Effective mass along ∇x from the ground state's density, in a square lattice with plane group p4mm

In the infinite continuum, H = −∇² + (∇²√ρ)/√ρ has ground state √ρ, where

ρ = 1 + 0.1 C₁ + 0.2 C₂
C₁ = cos x + cos y
C₂ = cos 2x cos y + cos x cos 2y

For small k along ∇x the lowest band is φ|k|². Bound φ = m/m*, which is also a mean-field condensate's superfluid fraction at this density.

Bounds are rounded outwards (lower ones down, upper ones up). Percentages come from the printed numbers.

For periodic u, the state √ρ exp(iκ(x + u)) has energy κ²J, where J = ⟨ρ|∇(x + u)|²⟩ is a mean over the cell. The best u is exact to order κ², so φ = min J. Term by term, 0.4 ≤ ρ ≤ 1.6, so φ ≥ 0.4. By Cauchy–Schwarz, any conserved current also gives a lower bound. A uniform one gives φ ≥ 1/⟨1/ρ⟩ ≥ 0.96, and straight streamlines (Leggett) the mean of each line's harmonic mean, φ ≥ 0.97. At fixed x, ρ averages to 1 + 0.1 cos x, so the best u(x) gives the harmonic mean of that, φ ≤ 0.995.

Any u has a residual r = ∇·ρ∇(x + u), and correcting it would lower J by exactly ⟨r (−∇·ρ∇)⁻¹ r⟩. Replacing ρ there by its extremes puts the minimum between J − R/0.4 and J − R/1.6, where R = ⟨r (−∇²)⁻¹ r⟩. These twelve waves are needed, with −∇²f = tf:

wave | t | mean square
f₁ = sin x | 1 | 1/2
f₂ = sin 2x cos y | 5 | 1/4
f₃ = sin x cos 2y | 5 | 1/4
f₄ = sin x cos y | 2 | 1/4
f₅ = sin 2x | 4 | 1/2
f₆ = sin 2x cos 2y | 8 | 1/4
f₇ = sin 3x cos y | 10 | 1/4
f₈ = sin x cos 3y | 10 | 1/4
f₉ = sin 4x | 16 | 1/2
f₁₀ = sin 3x cos 3y | 18 | 1/4
f₁₁ = sin 4x cos 2y | 20 | 1/4
f₁₂ = sin 2x cos 4y | 20 | 1/4

∇x·∇C₁ = −f₁ and ∇x·∇C₂ = −2 f₂ − f₃. So u = 0 has r = −0.1 f₁ − 0.4 f₂ − 0.2 f₃ and R = 0.1²×(1/2)/1 + 0.4²×(1/4)/5 + 0.2²×(1/4)/5 ≈ 0.01500, giving 0.962 ≤ φ ≤ 0.991, which gains nothing from below. Next vary u in f₁, f₂ and f₃.

−∇·(C₁∇f₁) = f₄ + f₅
−∇·(C₂∇f₁) = (1/2) f₄ + f₆ + (3/2) f₇
−∇·(C₁∇f₂) = (3/2) f₄ + 2 f₅ + 3 f₆ + (7/2) f₇
−∇·(C₂∇f₂) = (1/4) f₄ + (5/4) f₇ + (5/4) f₈ + 2 f₉ + (9/4) f₁₀ + (5/2) f₁₁
−∇·(C₁∇f₃) = (3/2) f₄ + 3 f₆ + (7/2) f₈
−∇·(C₂∇f₃) = −(1/4) f₄ + (1/2) f₅ + (5/4) f₇ − (5/4) f₈ + (9/4) f₁₀ + (5/2) f₁₂

With coefficients c₁, c₂ and c₃, J = 1 + 0.1 c₁ + 0.2 c₂ + 0.1 c₃ + 0.5 c₁² + 1.25 c₂² + 1.25 c₃². Near its minimum, u = −0.1 f₁ − 0.08 f₂ − 0.04 f₃ has J ≈ 0.98500 and
r = 0.04 f₄ + 0.03 f₅ + 0.056 f₆ + 0.088 f₇ + 0.024 f₈ + 0.032 f₉ + 0.054 f₁₀ + 0.04 f₁₁ + 0.02 f₁₂.
Then R ≈ 0.000716 (its largest parts being 28% from f₄, 27% from f₇ and 16% from f₅), so 0.9832 ≤ φ ≤ 0.9846. The best u has the symmetry of ∇x·∇ρ, and all such waves up to a cutoff give:

symmetrized waves in u | J ≤ | φ ≥ | φ ≤ | width/(1 − φ) | time
5 with t ≤ 5 | 0.98469 | 0.98361 | 0.98442 | 5.1% | 21 ms
11 with t ≤ 13 | 0.98434 | 0.98401 | 0.98426 | 1.6% | 1 ms
25 with t ≤ 32 | 0.9841837 | 0.9841758 | 0.9841817 | 0.037% | 1 ms
56 with t ≤ 72 | 0.98417939 | 0.98417928 | 0.98417936 | 0.00051% | 6 ms

So 1.01607495 ≤ m*/m ≤ 1.01607504. Second order in ρ − 1 gives 1 − 0.01500, which is provably too high, by about 5.2% of 1 − φ.

Changing the modulation gives:

ρ | second order | certified φ
1 + 0.05 C₁ + 0.1 C₂ | 0.9963 | [0.9962, 0.9963]
1 + 0.2 C₂ | 0.9900 | [0.9898, 0.9899]
1 + 0.1 C₁ | 0.9950 | [0.9949, 0.9950]